A donor with mass ratio 2 in a magnetic field of 6, odd in z: a short moment bootstrap, with its complete proof

An electron moves at distance r from a charge 1 fixed at the origin, and at distance ρ from the z axis. Its mass is 2 along z and 1 across, so throughout, the z terms of ∇² and of products of gradients are divided by 2. A magnetic field of strength 6 is parallel to z. In the symmetric gauge, and with spin left out, it adds 6²/8 times the squared distance from the axis. E is the lowest level with angular momentum 0 about the z axis that is odd in z. In the crystal's effective atomic units
  H = −∇²/2 + V, with V = 9ρ²/2 − 1/r.
A large variational calculation gives E ≈ 2.44059 (computed), and the continuum for this symmetry starts at 3. The task is to bound E from both sides without a basis set, by a proof that can be checked by hand.

The configurations are 0 ≤ ρ ≤ r. The lowest state is unique and has no nodes beyond those that its symmetry forces, so it is χ times a function of r and ρ, where χ = z. As ∇²χ = 0, ∇²(χf) = χΔf, where Δf = ∇²f + 2∇χ·∇f/χ. Then
  |∇r|² = 1/2 + ρ²/(2r²), |∇ρ|² = 1, ∇r·∇ρ = ρ/r, Δr = 3/r − ρ²/(2r³), Δρ = 1/ρ.

Let ψ be the lowest state, ⟨X⟩ the mean of X with weight |ψ|², and g = ∇ ln(ψ/χ). For any function f, ⟨f(H − E)⟩ = 0, which after integrating by parts reads
  ⟨f|g|²/2 + f(V − E) − Δf/4⟩ = 0.
For any vector field Y, integrating by parts gives
  ⟨Y·g + div Y/2⟩ = 0,
where div includes the weight |χ|², so that div(h∇v) = ∇h·∇v + hΔv. Here Y and ∇f must stay bounded near the charges, have no jumps, and grow at most like a power, so that no boundary term is left. The bootstrap keeps a few of these identities, forgets that they come from a wave function, and allows any probability distribution of the configuration and of g that satisfies them. The bound is the lowest energy of any allowed distribution. An identity that this distribution already satisfies can't improve it alone. One that it violates may not either, if other distributions tie with it. To prove a bound, add the identities with multipliers, so that f and Y become sums, and κ multiplies the virial theorem, ⟨|g|²/2 − V′/2⟩ = 0, where V′ is the derivative of V with respect to a dilation, which multiplies each term by its degree in length. Completing the square in g gives
  ⟨f(V − E) − κV′/2 − Δf/4 + div Y/2 − |Y|²/(2(f + κ))⟩ ≤ 0, provided that f ≥ 0 and f + κ ≥ 0.
So if the function in these brackets is nowhere negative with E₀ in place of E, then (E − E₀)⟨f⟩ ≥ 0, and E ≥ E₀. “Proved” means that this was verified rigorously for all configurations by Bernstein subdivision. Proved bounds are rounded outwards, the window comes from the printed bounds, and its percentage is rounded up. Limits are for ε → 0⁺, and a vanishing probability can still add to a mean that is large there. The distributions are rounded, so they meet even the kept identities only to within about 3% of their terms.

Each round scans a list of 11 simple identities for single additions, taking each f with its matching Y. It also looks for groups, by adding all the identities up to some degree and, if they gain, dropping the least useful in turn. It sets aside additions that gain too little, are numerically doubtful, or would bring more than 6 new identities or 11 in all. Of the rest it keeps the one with the largest estimate of ln(old gap/new gap)/(n + 1), even if another has a better bound. Here n is the number of identities added, and the gap is to the computed E. Any other additions shown are picked afterwards, and only if their bounds are worse and don't nearly tie. The tests on the distributions also come afterwards, and play no part in the choice.

Start with (1) and (2):
  (1) f = 1: ⟨|g|²⟩/2 + 9⟨ρ²⟩/2 − ⟨1/r⟩ − E = 0.
  (2) Y = ∇r: ⟨∇r·g⟩ + 3⟨1/r⟩/2 − ⟨ρ²/r³⟩/4 = 0.
With f = 1 and Y = 0.9∇r, E ≥ −0.3 is proved.

Round 1. Some of the candidate identities:
  (3) f = r²: ⟨r²|g|²⟩/2 − 7/4 − ⟨r⟩ + 9⟨r²ρ²⟩/2 − E⟨r²⟩ = 0.
  (4) Y = r²∇r: ⟨r²∇r·g⟩ + 2⟨r⟩ + ⟨ρ²/r⟩/4 = 0.
  (5) Y = ρ∇ρ: ⟨ρ∇ρ·g⟩ + 1 = 0.
  (6) f = ρ²: ⟨ρ²|g|²⟩/2 − 1 − ⟨ρ²/r⟩ + 9⟨ρ⁴⟩/2 − E⟨ρ²⟩ = 0.
  (7) Y = ρ²∇r: ⟨ρ²∇r·g⟩ + 5⟨ρ²/r⟩/2 − ⟨ρ⁴/r³⟩/4 = 0.
  (8) The virial theorem, from ⟨[H, G]⟩ = 0 for the generator G of dilations: ⟨|g|²⟩/2 − ⟨1/r⟩/2 − 9⟨ρ²⟩/2 = 0.
Adding identities to those kept so far would give (computed):
  (3) and (4): E ≥ −0.12
  (5): E ≥ 1.63
  (6) and (7): no gain (meaning under about 1% of what is left to gain)
  (8): no gain
Keep (5). With f = 1 and Y = ∇r + 1.9ρ∇ρ, E ≥ 1.62 is proved.
The allowed distribution with the lowest energy is about this one (computed), which no wave function has:
  probability 0.84 at r = 0.56, ρ = 0.56 (perpendicular to the axis), with g = −∇r − 1.06∇ρ
  probability 0.16 at r = 1/ε, ρ = 0 (far away, along the axis), with g = −∇r

Round 2. Some of the candidate identities, tested on this distribution with E = 1.62:
  (8) as above.
    Here the left side is 1.82 − 0.75 − 1.19 ≈ −0.12.
  (6) as above.
    Here the left side is 0.56 − 1.00 − 0.47 + 0.37 − 0.43 ≈ −0.97.
  (7) as above.
    Here the left side is −0.54 + 1.18 − 0.12 ≈ 0.52.
  (9) f = r: ⟨r|g|²⟩/2 − 3⟨1/r⟩/4 + ⟨ρ²/r³⟩/8 − 1 + 9⟨rρ²⟩/2 − E⟨r⟩ = 0.
    Here the left side tends to −∞.
  (10) Y = r∇r: ⟨r∇r·g⟩ + 7/4 = 0.
    Here the left side tends to −∞.
Adding identities to those kept so far would give (computed):
  (8): no gain
  (6) and (7): E ≥ 1.94
  (9) and (10): no gain
Keep (6) and (7). Leaving one of them out would give, for example (computed):
  (6) alone: no gain
With f = 1 + 0.3ρ² and Y = (0.81 + 1.3ρ²)∇r + 2.4ρ∇ρ, E ≥ 1.93 is proved.
The allowed distribution with the lowest energy is about this one (computed), which no wave function has:
  probability 0.504 at r = 1/ε, ρ = 0 (far away, along the axis), with g = −0.81∇r
  probability 0.42 at r = 0.78, ρ = 0.78 (perpendicular to the axis), with g = −1.35∇r − 1.58∇ρ
  probability 0.076 at r = 0.11, ρ = 0.11 (perpendicular to the axis), with g = −0.823∇r − 0.263∇ρ

Round 3. Some of the candidate identities, tested on this distribution with E = 1.93:
  (8) as above.
    Here the left side is 1.93 − 0.61 − 1.15 ≈ 0.17.
  (9) as above.
    Here the left side tends to −∞.
  (10) as above.
    Here the left side tends to −∞.
  (11) Y = rρ∇ρ: ⟨rρ∇ρ·g⟩ + ⟨r⟩ + ⟨ρ²/r⟩/2 = 0.
    Here the left side tends to +∞.
  (3) as above.
    Here the left side tends to −∞.
  (4) as above.
    Here the left side tends to −∞.
Adding identities to those kept so far would give (computed):
  (8): E ≥ 1.95
  (9) and (10): no gain
  (3) and (4): no gain
  (8), (9), (10) and (11): E ≥ 2.41
Keep (8), (9), (10) and (11). Leaving one of them out would give, for example (computed):
  (9), (10) and (11) alone: E ≥ 2.37
  (8), (9) and (10) alone: E ≥ 1.95
With none left out, the optimum is near f = 1 + 4.11r, Y = (3.37 + 5.93r)∇r + (12.3rρ − 3.15ρ)∇ρ and κ = 0.829. To more digits, its bound is 2.412.
One more round was tried, but did not end in a better proved bound. The best bound proved along the way, by Bernstein subdivision, is E ≥ 2.41, with f = 1 + 4r, Y = (3.3 + 5.8r)∇r + (12rρ − 3.02ρ)∇ρ and κ = 0.8.

No short proof is found for E₀ = 2.41, so settle for E₀ = 2.4. Try larger and larger scales for the multipliers, rounding them to whole numbers one at a time and optimizing the rest again. The shortest proof found has f = 8 + 34r, Y = (28 + 49r)∇r + (102rρ − 27ρ)∇ρ and κ = 7. Then
  Δf = 102/r − 17ρ²/r³
  div Y = 84/r − 14ρ²/r³ + 235/2 + 204r + 102ρ²/r
  |Y|² = (28 + 49r)²/2 + (102rρ − 27ρ)² + 2ρ(102rρ − 27ρ)(28 + 49r)/r + ρ²(28 + 49r)²/(2r²)
  U = f(V − E₀) − κV′/2 − Δf/4 + div Y/2 = 5/r − 2.75ρ²/r³ + 5.55 + 20.4r + 51ρ²/r + 4.5ρ² + 153rρ²
No term of f or of f + κ is negative, so it remains to show that 2(f + κ)U ≥ |Y|². Multiply by D = 10r³, which is positive:
  2DU = 100r² − 55ρ² + 111r³ + 408r⁴ + 1020r²ρ² + 90r³ρ² + 3060r⁴ρ²
  D|Y|² = 3920r³ + 3920rρ² + 13720r⁴ − 1400r²ρ² + 12005r⁵ + 49955r³ρ² + 44880r⁴ρ² + 104040r⁵ρ²
  N = D(2(f + κ)U − |Y|²) = 1500r² − 825ρ² + 1145r³ − 5790rρ² − 3826r⁴ + 16700r²ρ² + 1867r⁵ − 13925r³ρ² + 4080r⁴ρ²
Put ρ = rv, with r ≥ 0 and 0 ≤ v ≤ 1. Then
  N = 1500r² + 1145r³ − 3826r⁴ − 825r²v² + 1867r⁵ − 5790r³v² + 16700r⁴v² − 13925r⁵v² + 4080r⁶v²
Rounding each coefficient down gives N ≥ 5Q, where
  Q = r²Q₁
  Q₁ = 300 + 228r − 766r² − 165v² + 372r³ − 1158rv² + 3340r²v² − 2800r³v² + 816r⁴v²
    = 2(1 − v²)Q₂ + v²Q₃
  Q₂ = 150 + 114r − 383r² + 186r³
    Its terms come closest to cancelling near r = 1.3, so try simple squares, including some that are small there, and choose among them by linear programming:
    = 19r(4 − 3r)² + 16(3 − 2r)² + 6 + 2r + 9r² + 15r³
  Q₃ = 135 − 930r + 2574r² − 2428r³ + 816r⁴
    Its terms come closest to cancelling near r = 1.3, so try simple squares, including some that are small there, and choose among them by linear programming:
    = 8(4 − 15r + 9r²)² + 12r²(4 − 3r)² + 7 + 30r + 6r² + 20r³ + 60r⁴
In the final forms, every term is a product of squares and of factors that are nonnegative in the allowed ranges, so N ≥ 0 everywhere, and E ≥ 2.4.

For an upper bound, try ψ = χP exp(−S), with S = αr and P a polynomial. With the parameters optimized (computed), a constant polynomial gives 3.0533. Add up to three more terms, one at a time, for as long as each closes at least 5% of the gap to the computed E and leaves the working short.
For the first of them, eight candidates are tried. The best, and a few of those that do clearly worse, would give:
  r²: 2.7970
  ρ²: 2.7898
  rρ²: 2.8749
  r⁴: 2.8929
  r² − ρ²: 2.7279
Keep r² − ρ².
The other seven are tried for the next term, and are listed in the same way:
  ρ⁴: 2.7039
  r⁴: 2.6504
  ρ²: 2.6909
  r: 2.6610
Keep r⁴.
The other six are tried for the next term, and are listed in the same way:
  r: 2.5953
  rρ²: 2.6433
  r²: 2.6115
Keep r.

Take S = 7r/2 and P = 1 + 10(r² − ρ²) − r⁴ + 6r. By the variational principle E ≤ ⟨WP² + |∇P|²/2⟩/⟨P²⟩, where ⟨X⟩ is now the mean of X with weight |χ|² exp(−2S). Here
  W = V + ΔS/2 − |∇S|²/2 = 17/(4r) − 7ρ²/(8r³) − 49/16 − 49ρ²/(16r²) + 9ρ²/2
  P² = 1 + 12r + 56r² − 20ρ² + 120r³ − 120rρ² + 98r⁴ − 200r²ρ² + 100ρ⁴ − 12r⁵ − 20r⁶ + 20r⁴ρ² + r⁸
  |∇P|²/2 = 9 + 9ρ²/r² + 60r − 60ρ²/r + 100r² − 100ρ² − 12r³ − 12rρ² − 40r⁴ + 40r²ρ² + 4r⁶ + 4r⁴ρ²
Averaged over directions with weight |χ|², ρ² → 2r²/5, ρ⁴ → 8r⁴/35 and ρ⁶ → 16r⁶/105. The radial integral has the weight r⁴, with r from 0 to ∞. Every integrand is then a polynomial times an exponential, and ∫rⁿ exp(−kr) = n!/kⁿ⁺¹.
With the exact means, ⟨P²⟩ ≈ 88.8734 and ⟨WP² + |∇P|²/2⟩ ≈ 231.465, which proves E ≤ 2.6045.

Together, 2.4 ≤ E ≤ 2.6045, a window of 0.2045. The continuum for this symmetry starts at 3, so the state is bound, and the window is at most 52% of its binding energy.